Sums of squares for the gap of a 5-state chain with a matrix-product ground state

On an infinite chain with the states |0⟩, |1⟩, |2⟩, |3⟩, |4⟩, Ω has amplitudes ⋯A(s₁)A(s₂)⋯, where
A(0) = [[0,0,1], [−1,0,0], [0,−1,0]]
A(1) = [[1,0,0], [0,1,0], [0,0,−1]]
A(2) = [[0,1,0], [0,0,1], [−1,0,0]]
A(3) = [[0,1,0], [0,0,0], [1,0,0]]
A(4) = [[0,1,0], [0,0,1], [1,0,0]]
In H = Σhᵢ, each h projects 2 adjacent sites on the kernel of their density matrix in Ω. Bound the bulk gap Δ.

All bounds are rounded outwards (lower ones down, upper ones up). The percentage width comes from the printed bounds.

The entries of A(s₁)A(s₂) give the 2-site states that occur in Ω:
(1,1): −|02⟩ + |03⟩ + |04⟩ + |11⟩ − |20⟩ − |30⟩ − |40⟩
(1,2): −|00⟩ + |12⟩ + |13⟩ + |14⟩ + |21⟩ + |31⟩ + |41⟩
(1,3): −|01⟩ + |10⟩ + |22⟩ + |24⟩ + |32⟩ + |34⟩ + |42⟩ + |44⟩
(2,1): −|01⟩ − |10⟩ − |22⟩ + |23⟩ + |24⟩ − |42⟩ + |43⟩ + |44⟩
(2,2): −|02⟩ − |03⟩ − |04⟩ + |11⟩ − |20⟩ − |40⟩
(2,3): −|00⟩ + |12⟩ + |14⟩ − |21⟩ − |41⟩
(3,1): |00⟩ + |12⟩ − |13⟩ − |14⟩ − |21⟩ + |31⟩ + |41⟩
(3,2): −|01⟩ + |10⟩ − |22⟩ − |23⟩ − |24⟩ + |32⟩ + |33⟩ + |34⟩ + |42⟩ + |43⟩ + |44⟩
(3,3): −|02⟩ − |04⟩ + |11⟩ − |20⟩ + |30⟩ + |40⟩
They span 9 of 25 dimensions. Products of length 2 span all 3×3 matrices and 3 sites have exactly 9 zero-energy states. So on any longer stretch those differ only by their end indices, and Ω is the infinite chain's only one. The range of h, split into the parts P that it does not mix, is the orthogonal complement, spanned by these orthogonal vectors (squared norms in brackets):
P₁: φ₁ = |00⟩ + |14⟩ (2); φ₂ = |12⟩ − |13⟩ + |21⟩ − |31⟩ (4); φ₃ = |00⟩ + |12⟩ + |13⟩ − |14⟩ + |21⟩ + |31⟩ − 2|41⟩ (10); φ₄ = 6|00⟩ + 11|12⟩ + 21|13⟩ − 6|14⟩ − 9|21⟩ − 19|31⟩ + 8|41⟩ (1140)
P₂: φ₅ = |01⟩ + |44⟩ (2); φ₆ = |10⟩ − |42⟩ (2); φ₇ = |32⟩ − |34⟩ (2); φ₈ = |22⟩ + |23⟩ − |24⟩ + |43⟩ (4); φ₉ = |23⟩ + 2|33⟩ − |43⟩ (6); φ₁₀ = |01⟩ + |10⟩ − |22⟩ + |23⟩ + |24⟩ + |42⟩ + |43⟩ − |44⟩ (8); φ₁₁ = |01⟩ − |10⟩ + 2|32⟩ + 2|34⟩ − |42⟩ − |44⟩ (12); φ₁₂ = |01⟩ − |10⟩ + 3|22⟩ − 4|23⟩ + 3|24⟩ − |32⟩ + 4|33⟩ − |34⟩ − |42⟩ + 4|43⟩ − |44⟩ (72)
P₃: φ₁₃ = |02⟩ + |11⟩ (2); φ₁₄ = |02⟩ − |11⟩ − 2|20⟩ (6); φ₁₅ = |04⟩ + 2|30⟩ − |40⟩ (6); φ₁₆ = 2|02⟩ + 12|03⟩ − 11|04⟩ − 2|11⟩ + 2|20⟩ + 2|30⟩ − 7|40⟩ (330)

The transfer map E(X) = ΣA(s)XA(s)ᵀ is [[1,3,1], [1,1,2], [3,1,1]] on X₁₁,X₂₂,X₃₃ and [[1,2,−1], [1,−1,0], [1,−1,−1]] on X₁₂,X₂₃,X₃₁ (likewise transposed). From (x³ + x² − 2x − 3)²(x³ − 3x² − 5x − 12) = 0 its top eigenvalue is λ = 4.637, with left eigenvector L = diag(1, 1.061, 0.8585) and right R = diag(1, 0.8585, 1.061). The next in modulus is 1.61e^(±0.67πi), so the correlation length is 0.945.

Upper bound. Superpose, with phases zˣ = e^(ikx), the states in which site x has B in place of A, where B(0) = e₁₁ + 2e₂₂, B(1) = 2e₂₃ − 2e₃₁, B(2) = 4e₂₁, B(3) = −2e₂₁, B(4) = −e₃₂ in matrix units eᵢⱼ. A term of H feels only the copies with B under it, and each φ contributes (from unrounded λ, L and R, here and below):
φ | N = ⟨φ|BA + zAB⟩ | tr(N†LNR)/‖φ‖²
φ₁ | e₁₃ − ze₂₁ + (−2−z)e₃₂ | 2.904 + 1.474 cos k
φ₂ | (2+4z)e₂₁ | 5.305 + 4.244 cos k
φ₃ | e₁₃ + (−2+3z)e₂₁ − 3ze₃₂ | 2.149 − 1.273 cos k
φ₄ | (6−40z)e₁₃ + (−2−2z)e₂₁ + (−60−18z)e₃₂ | 4.067 + 0.9572 cos k
φ₅ | (1−2z)e₁₁ + (2−z)e₂₂ + (−1−2z)e₃₃ | 7.055 − 2.000 cos k
φ₆ | −3ze₁₁ + (−2+2z)e₂₂ − e₃₃ | 8.599 − 3.644 cos k
φ₇ | 4ze₁₁ | 8.000
φ₈ | (4+z)e₂₂ | 3.871 + 1.822 cos k
φ₉ | −4ze₁₁ | 2.667
φ₁₀ | (1−5z)e₁₁ + (4+2z)e₂₂ + (−2−2z)e₃₃ | 6.438 + 1.483 cos k
φ₁₁ | (1+z)e₁₁ + (−4−z)e₂₂ + (4−2z)e₃₃ | 2.975 − 0.4406 cos k
φ₁₂ | (1−7z)e₁₁ + (8−4z)e₂₂ + (4−2z)e₃₃ | 1.960 − 1.207 cos k
φ₁₃ | e₁₂ + 2ze₂₃ + (−2−2z)e₃₁ | 6.115 + 3.434 cos k
φ₁₄ | (1−4z)e₁₂ + (−4−2z)e₂₃ + (2−4z)e₃₁ | 9.047 − 0.4320 cos k
φ₁₅ | (1+z)e₁₂ − 2e₂₃ + (−1+z)e₃₁ | 1.323
φ₁₆ | (3+5z)e₁₂ + (−10−4z)e₂₃ + (−3+5z)e₃₁ | 0.5726 + 0.2729 cos k
The sum 73.05 + 4.691 cos k, over λ²tr(LR) = 60.66, is the energy per site: 1.127 at k = π. Copies 0,1,2,3 sites apart overlap by 2.64, −0.623, 0.545, −0.221, and the Fourier sum of all overlaps is the squared norm per site, 5.632. So Δ ≤ 0.201. The single mode Σₓe^(ikx)(Oₓ − ⟨O⟩)Ω with O = |2⟩⟨0| and k = 0 gives 0.633. Optimizing B on 1, 2, 3 sites (36, 180, 900 parameters, 7 s) gives Δ ≤ 0.161, 0.124, 0.119 at k = π.

Lower bounds. Let εₘ be the least nonzero level of m consecutive terms with open ends. Terms more than 1 apart commute, so their products are ≥ 0, and ‖h‖ ≤ 1. Squaring the block and adding its translates, as Knabe did, then gives Δ ≥ (mεₘ − 1)/(m − 1), which no length below makes positive. More flexibly, a semidefinite program makes Σᵢⱼhᵢhⱼ/(m − |i − j|) − γΣhᵢ/m + Y⊗1 − 1⊗Y ≥ 0 on the block, where Y acts on the excited states of m − 1 terms, within each class of strings that they connect. Over all translates Y cancels and only distant products are missing, so H² ≥ γH and Δ ≥ γ.
m | largest matrix | εₘ ≥ | unknowns in Y | γ | seconds
2 | 47 | 0.0636 | 56 | fails (≈ −0.67) | 0.07
3 | 219 | 0.0954 | 2322 | 0.0347 | 7

What mattered at m = 3. Each version of that inequality is limited by a worst block state (uncertified), whose products at distance 0, 1, … add up to about the best γ, in units of its energy. With Y = 0 it has 32, 52, 16% of its energy on successive terms, whereas Y forces equal shares.
version | % of its energy in the leading parts of h | products by distance | γ
Y = 0 | P₂: 46, P₁: 30, P₃: 24 | 1.000, −1.363, 0.059 | none
no products beyond distance 1 | P₂: 49, P₁: 26, P₃: 25 | 1.000, −1.280 | none
full | P₂: 52, P₃: 25, P₁: 23 | 1.0000, −1.0500, 0.0848 | 0.0347
The best trial state puts 19, 54, 27% of its energy in P₁, P₂, P₃.

So 0.0347 ≤ Δ ≤ 0.119, a width of 71% of the upper bound. A ring of 6 sites has gap 0.119 (uncertified).